Sturmian bounds for BeLiH₃⁹⁺ as a piece of the triangular lattice

Nuclei 1–5, of charges 1, 1, 3, 4, 1, are fixed in the xy plane at (0,1), (1,0), (2,1), (4,1) and (6,1), with x in units of 0.25 and y in units of 0.25√3. An electron in ℝ³, at distances r₁, …, r₅ from them, has H = −½Δ − 1/r₁ − 1/r₂ − 3/r₃ − 4/r₄ − 1/r₅ in atomic units. We enclose its ground energy E.

Bounds are rounded outwards (lower ones down, upper ones up), and the ratios Mv/v up for E's lower bound and down for its upper one. Gaps and percentages of −E come from the printed bounds.

The point group is Cs, and no two sites are equivalent. The table gives the distances Rᵢⱼ, the potential of the other charges Zⱼ, and ⟨H⟩ (rounded up) in each nucleus's own 1s orbital. Distances, overlaps and matrices are shown rounded, but used unrounded.
site | to 1 | to 2 | to 3 | to 4 | to 5 | Σ Zⱼ/Rᵢⱼ | 1s energy
1 | 0 | 0.5 | 0.5 | 1 | 1.5 | 12.7 | −7.58
2 | 0.5 | 0 | 0.5 | 0.866 | 1.32 | 13.4 | −7.81
3 | 0.5 | 0.5 | 0 | 0.5 | 1 | 13.0 | −15.9
4 | 1 | 0.866 | 0.5 | 0 | 0.5 | 10.2 | −17.7
5 | 1.5 | 1.32 | 1 | 0.5 | 0 | 12.4 | −7.48
Site 4 gives E ≤ −17.7, and merging all 10 units of charge gives E ≥ −50.

In the inner product of −½Δ + k²/2, k/rᵢ = Σₙ Pᵢₙ/n, where Pᵢₙ projects on the n² Sturmians of shell n about site i (hydrogen orbitals, all with exponent k). So H ≥ −k²/2 exactly when K = Σ ZᵢPᵢₙ/n is at most k (Birman–Schwinger). Past shell N, replacing 1/n by 1/(N+1) raises K and gives a lower bound on E, while replacing it by 0 gives an upper bound. As Σₙ Pᵢₙ = 1, either leaves a finite matrix.

For N = 1, K ≤ 5 + ½Σ ZᵢPᵢ₁, and that sum's nonzero eigenvalues are those of Mᵢⱼ = S(Rᵢⱼ)Zⱼ, with the overlap S(R) = (1+kR)e^(−kR). For a positive v, the top one lies between the least and greatest (Mv)ᵢ/vᵢ (Collatz–Wielandt). At k = 7.2, S(0.5) = 0.126, S(0.866) = 0.014, S(1) = 0.0061, S(1.32) = 0.00077 and the rest are under 0.0005. Here are M and a v:
M | 1 | 2 | 3 | 4 | 5 | v | Mv/v
1 | 1 | 0.126 | 0.377 | 0.024 | <0.001 | 1 | 1.552
2 | 0.126 | 1 | 0.377 | 0.057 | 0.001 | 1 | 1.617
3 | 0.126 | 0.126 | 3 | 0.503 | 0.006 | 1 | 4.264
4 | 0.006 | 0.014 | 0.377 | 4 | 0.126 | 2 | 4.262
5 | <0.001 | 0.001 | 0.018 | 0.503 | 1 | 1 | 2.025
So K ≤ 5 + 4.264/2 ≤ 7.2, and E ≥ −25.92.
For the upper bound, K ≥ Σ ZᵢPᵢ₁. At k = 4.8, S(0.5) = 0.308, S(0.866) = 0.081, S(1) = 0.048, S(1.32) = 0.013 and S(1.5) = 0.0061. Here are M and a v:
M | 1 | 2 | 3 | 4 | 5 | v | Mv/v
1 | 1 | 0.308 | 0.925 | 0.191 | 0.006 | 1 | 4.854
2 | 0.308 | 1 | 0.925 | 0.323 | 0.013 | 1 | 5.389
3 | 0.308 | 0.308 | 3 | 1.234 | 0.048 | 3 | 4.866
4 | 0.048 | 0.081 | 0.925 | 4 | 0.308 | 4 | 4.803
5 | 0.006 | 0.013 | 0.143 | 1.234 | 1 | 1 | 6.383
So K reaches 4.803 ≥ 4.8, and E ≤ −11.52.

More shells, with k tuned, give these bounds in interval arithmetic. Only functions invariant under Cs are needed, as the ground state is positive.
N | functions | tail 10/(N+1) | lower | upper | gap/(−E) | time
1 | 5 | 5 | −25.3 | −11.6 | 73% | 20 ms
2 | 20 | 10/3 | −20.5 | −15.2 | 28% | 20 ms
3 | 50 | 5/2 | −19.5 | −17.4 | 11% | 20 ms
4 | 100 | 2 | −19.13 | −18.27 | 4.6% | 30 ms
6 | 280 | 10/7 | −18.95 | −18.68 | 1.4% | 70 ms
8 | 600 | 10/9 | −18.91 | −18.77 | 0.74% | 0.4 s
12 | 1820 | 10/13 | −18.872 | −18.825 | 0.25% | 4.1 s
From N = 8 to 12 the gap falls like N^−2.7. The upper bound passes site 4's −17.7 by N = 4. An uncertified Ritz calculation in 278 Gaussians gives −18.854.

A cut only misprices the weight beyond it. Here, uncertified, are the N = 12 trial state's weights ⟨Pᵢₙ⟩ in percent, the Gaussians' ⟨1/rᵢ⟩ = −∂E/∂Zᵢ, and the same derivative of the N = 2 lower bound.
site | n=1 | 2 | 3 | 4 | 5 | n>5 | ⟨1/rᵢ⟩ | at N=2
1 | 2.1 | 12.6 | 27.6 | 25.8 | 13.1 | 18.8 | 1.29 | 1.84
2 | 3.4 | 18.0 | 33.1 | 23.0 | 8.6 | 13.9 | 1.45 | 1.90
3 | 39.1 | 32.3 | 17.5 | 4.5 | 2.4 | 4.2 | 2.83 | 2.98
4 | 68.7 | 20.8 | 7.4 | 1.4 | 0.7 | 1.0 | 3.70 | 4.71
5 | 3.9 | 21.3 | 35.9 | 21.4 | 7.8 | 9.7 | 1.55 | 2.03
So ⟨−½Δ⟩ ≈ −18.85 + 1.29 + 1.45 + 3×2.83 + 4×3.70 + 1.55 ≈ 8.7. Cutting only some sites from 8 shells to 2 drops the lower bound from −18.91 to −19.29 for {1} (2.0% of −E), −19.20 for {2} (1.5%), −19.20 for {3} (1.5%), −19.14 for {5} (1.2%) and −19.01 for {4} (0.53%).

Changing the charge of {1}, at N = 8:
charge | E
0.25 | [−17.95, −17.84]
0.5 | [−18.26, −18.14]
0.75 | [−18.58, −18.45]
1 | [−18.91, −18.77]
1.25 | [−19.23, −19.09]
1.5 | [−19.57, −19.42]
E is concave in it, with slope −⟨1/r₁⟩. So the chords from 1 to 0.25 and 1.5 prove 1.0 ≤ ⟨1/r₁⟩ ≤ 1.60.